Two-orbital bosons with pair exchange on the edge-centred honeycomb lattice at filling 1

Each site of the infinite edge-centred honeycomb lattice (A sites at the corners of hexagons and B sites on their edges) holds any number of bosons a and b, with n = n_a + n_b. An A site (2/5 of all) has 3 neighbours, and a B site has 2 neighbours.
H = −Σ_⟨ij⟩ K_ij + Σ u_i, with K_ij = a_i†a_j + b_i†b_j + h.c. and u = 1.65n(n − 1) − 0.15(a†² + b†²)(a² + b²).
Bound e, the lowest energy per site at mean density ⟨n⟩ = 1.

Bounds and percentage ranges are rounded outwards (lower ends down, upper ends up). Gaps and other percentages come from the printed numbers.

Anderson's bound writes H as a sum of overlapping cluster Hamiltonians h, each at least its lowest level. Single bonds need no chemical potential here. Each h conserves N = Σ n, so small N can be diagonalized (levels at or near the minimum are rounded down, to certified floors). For the tail of large N, h is bounded by a sum of one-site floors, since ±K_ij ≤ n_i + n_j, and (a†² + b†²)(a² + b²) ≤ n² gives u ≥ −1.65n + (3/2)n².
A bond, from A to B, has h = −K₁₂ + (1/3)u₁ + ½u₂. For N = 0…4 the lowest levels are 0, −1, −1.5221, −1.428, −0.804. For whole n the floor is 0.5n² − 1.55n ≥ n − 3.15 on A and 0.75n² − 1.825n ≥ n − 2.65 on B, so h ≥ N − 5.8, which is at least −0.8 from N = 5 on. So e ≥ 1.2 × (−1.5221) ≥ −1.827.

For the star of bonds around an A site, let h be u + 0.62n at the centre, plus the mean of 1.5u + 0.93n − 3K over its 3 neighbours. For N = 0…7 the lowest levels are 0, −1.274, −2.059, −2.4155, −2.4161, −1.971, −1.137, 0.144. For whole n the floor is 1.5n² − 4.03n ≥ 0.75n − 3.56 on the centre and 0.75n² − 1.515n ≥ 0.75n − 1.53 on each of 3 tips, so h ≥ 0.75N − 8.15, which is at least −2.15 from N = 8 on. The stars add up to H with u replaced by u + 0.62n, so e ≥ −0.62 + 0.4 × (−2.4161) ≥ −1.587.

Trial states bound e from above. The best Gutzwiller product of one-site states that was found has probabilities P(0), P(1), … ≈ 0.213, 0.513, 0.237, 0.035, 0.002, <0.001, … with a condensate amplitude of 1.00 on A, and 0.270, 0.544, 0.170, 0.015, 0.001, <0.001, … with a condensate amplitude of 0.91 on B. From its unrounded amplitudes, on-site energy 0.815 and hopping −2.175 give e ≤ −1.360. Products of clusters of 2 and 1 sites, holding 1/3 of the bonds, give −1.381.

In the table, a cluster's bonds first have equal weights within a class, each with its share of its ends. Then each u, n and bond gets its own weight. The chemical potential is optimized for every entry. Sectors up to the listed N (lower for a row's smaller clusters) are certified one by one, on symmetric states, which hold the lowest level by Perron–Frobenius. Gaps from the reweighted bounds to −1.381 are relative to T = 2.18, the size of the hopping energy in the cluster product.
clusters | sites | N ≤ | states in the largest sector | e ≥ (equal) | e ≥ (reweighted) | gap | seconds
bonds | 2 | 18 | 1330 | −1.824 | −1.824 | 20% | 0.4
pairs of adjacent bonds | 3, 3 | 8 | 671 | −1.652 | −1.633 | 12% | 0.6
stars | 4, 3 | 10 | 3790 | −1.612 | −1.587 | 9.4% | 0.7

Once averaged over the lattice's symmetries, a state has the same ⟨n⟩, ⟨u⟩ and ⟨K⟩ throughout each class, and reweighting exploits that. The optimum of the equally weighted stars has these uncertified averages:
part | averages | its best share of the class's u or K
α: 1 A site of degree 3 | ⟨n⟩ = 1.13, ⟨u⟩ = 0.98 | 0.99
β: 3 B sites of degree 1 | ⟨n⟩ = 0.96, ⟨u⟩ = 0.53 | 0.99
3 bonds α–β | ⟨K⟩ = 1.92 | 0.99
γ: 1 B site of degree 2 | ⟨n⟩ = 0.91, ⟨u⟩ = 0.49 | 0.01
δ: 2 A sites of degree 1 | ⟨n⟩ = 1.05, ⟨u⟩ = 0.66 | 0.01
2 bonds γ–δ | ⟨K⟩ = 1.82 | 0.01
After reweighting, and leaving out any cluster whose bonds get almost no weight, ⟨u⟩ = 0.90 on A sites, ⟨u⟩ = 0.51 on B sites and ⟨K⟩ = 1.88 on bonds. Leaving the weights of n, of u or of the bonds unoptimized gives −1.600, −1.605 or −1.599. With all weights free, also making equivalent sites agree on every P(n) up to n = 4 adds nothing visible. Thus −1.587 ≤ e ≤ −1.381, and the Gutzwiller bound is too high by 0.96% to 11% of T.

With the hopping scaled by s, using reweighted stars:
s | e ≥ | Gutzwiller e ≤
1/4 | −0.138 | −0.014
1/2 | −0.531 | −0.350
3/4 | −1.037 | −0.830
5/4 | −2.158 | −1.913
3/2 | −2.741 | −2.481
2 | −3.925 | −3.643
As e is concave in s, the true hopping energy at s = 1 is at least (−3.925 + 1.381)/1 = −2.544 and at most (−1.381 + 0.531)/0.5 = −1.7.